²⁸Si in the d5/2–s1/2–d3/2 shell model with a surface delta force, spin 2

²⁸Si is modelled as six protons and six neutrons outside an inert ¹⁶O core, in the finite basis of the orbits 0d5/2, 1s1/2 and 0d3/2 at ε = 0, 0.9 and 5.1 MeV. They interact only through the surface delta force −4πA δ(Ω₁₂), with all radial integrals set to 1 and A = 1.5 MeV for pairs of isospin 0 and 1 MeV for isospin 1. Bound E, the lowest of the 13,562 levels with spin I = 2.

Bounds are rounded outwards (lower ones down, upper ones up). Gaps come from the printed numbers, and each set of other percentages is rounded to sum to 100%, counting any unlisted rest.

Diagonal elements of the interaction V, in MeV:
d5/2–d5/2, J = 0…5: −3.00, −2.44, −0.69, −1.37, −0.29, −2.14
d5/2–s1/2, J = 2, 3: −1.20, −3.00 (T = 0) and −1.20, 0 (T = 1)
d5/2–d3/2, J = 1…4: −5.40, −2.14, −1.11, −2.14 (T = 0) and 0, −0.34, 0, −1.14 (T = 1)
s1/2–s1/2, J = 0, 1: −1.00, −1.50
s1/2–d3/2, J = 1, 2: −3.00, −1.80 (T = 0) and 0, −0.80 (T = 1)
d3/2–d3/2, J = 0…3: −2.00, −1.80, −0.40, −1.80
Between J = 0 pairs in d5/2, s1/2, d3/2, V ≈ [−3.00, −1.73, −2.45; −1.73, −1.00, −1.41; −2.45, −1.41, −2.00].

Average over all determinants of protons (d5/2)⁶, neutrons (d5/2)⁶. Pair counts times means of the unrounded V, isospin 0 then 1, are 21·(−1.9286) + 45·(−0.6000) for d5/2–d5/2. With Σε = 0, this centroid, taken without regard to spin, is −67.50.

H is the sum over 66 pairs of V + (ε₁ + ε₂)/11, whose lowest eigenvalues, with their (J, T), are at least −8.671 (1, 0), −5.692 (0, 1), −5.023 (3, 0), −4.747 (2, 0) and −4.565 (1, 0). So E ≥ 66·(−8.671) ≥ −572.29. By Yang's bound one pair state holds at most 12·14/(2·24) = 7/2 pairs, so filling the multiplets gives E ≥ (21/2)·(−8.671) + (21/2)·(−5.692) + (49/2)·(−5.023) + (35/2)·(−4.747) + 3·(−4.565) ≥ −370.65.

Minimizing ⟨H⟩ over two-body density matrices that obey necessary conditions gives a lower bound. Coupled to good angular momentum, the matrix has 63 entries, with ⟨I²⟩ = 6 (which fixes the spin only on average). D, Q and G require ⟨O†O⟩ ≥ 0 for O = aa, a†a† and a†a, and T1 and T2 require ⟨O†O + OO†⟩ ≥ 0 for a†a†a† and a†a†a, in blocks labelled by the rank and isospin of O. Where a row's optimum clearly violates a block not yet imposed, one is named.
conditions | blocks, largest size | E ≥ | gap | violated eigenvalue | time
D | 10, 5 | −419.44 | 1623% | G(0, 1): −6.6 | 20 ms
DQ | 20, 5 | −390.56 | 1481% | G(0, 1): −5.0 | 30 ms
DG | 22, 8 | −102.17 | 70% | Q(3, 0): −0.032 | 50 ms
DQG | 32, 8 | −102.04 | 69% | T1(1/2, 1/2): −0.34 | 70 ms
+T1 | 45, 22 | −98.46 | 52% | T2(5/2, 1/2): −0.15 | 0.1 s
+T2 | 60, 66 | −92.28 | 21% | – | 0.8 s
From above, diagonalization (81,122 states, 11 s) gives −87.93. So −92.28 ≤ E ≤ −87.93 MeV, with the lower bound from the +T2 row, whose own certificate isn't printed. Gaps to that upper bound are shares of 20.43 MeV, the trial state's gain below the centroid.

In the trial state, the DQG certificate's squares make up its gap of 14.11 MeV (G 83%, Q 14%, D 3%). Of its 12 G blocks, these matter most. Listed, from unrounded values, are the lowest eigenvalue at the DQ optimum, the MeV lost if the block is dropped, its squares' value in the trial state, and the main transitions in its leading square.
block | eigenvalue | loss | value | transitions
(0, 1) | −5.00 | 31 | 0.18 | 53% d5/2→d5/2, 36% d3/2→d3/2, 11% s1/2→s1/2
(2, 1) | −3.62 | 18 | 2.43 | 29% s1/2→d5/2, 28% d3/2→s1/2, 20% d3/2→d5/2
(1, 1) | −2.68 | 12 | 1.99 | 38% d3/2→d5/2, 24% d5/2→d5/2, 21% d5/2→d3/2
(1, 0) | −2.20 | 11 | 0.50 | 55% d3/2→d5/2, 21% d3/2→d3/2, 13% d5/2→d3/2
(3, 1) | −2.29 | 4.1 | 2.24 | 32% d5/2→s1/2, 26% s1/2→d5/2, 26% d5/2→d5/2
(3, 0) | −2.38 | 3.8 | 2.45 | 31% d3/2→d5/2, 29% d5/2→d5/2, 21% d5/2→d3/2
(2, 0) | −3.52 | 1.5 | 1.20 | 38% d3/2→d5/2, 16% d3/2→s1/2, 15% d5/2→s1/2
(4, 1) | −2.41 | 0.061 | 0.58 | 57% d3/2→d5/2, 24% d5/2→d3/2, 19% d5/2→d5/2

The orbits' occupations (uncertified), and the number of pairs in the fullest J = 0 isotriplet:
optimum | d5/2 | s1/2 | d3/2 | pairs
DQ | 6.00 | 2.00 | 4.00 | <0.001
DQG | 6.14 | 2.22 | 3.64 | 1.61
+T1 | 6.86 | 2.30 | 2.84 | 2.29
+T2 | 7.50 | 2.38 | 2.12 | 2.04
diagonalization | 7.14 | 2.40 | 2.45 | 2.07

With ⟨H⟩ ≤ −87.93 added, the last rung proves that the lowest state has, on average, 5.73 to 9.45 nucleons in d5/2, 0.80 to 3.59 in s1/2 and 0.60 to 3.83 in d3/2. So d5/2 holds at least 2.55 fewer than the 12 of simple filling.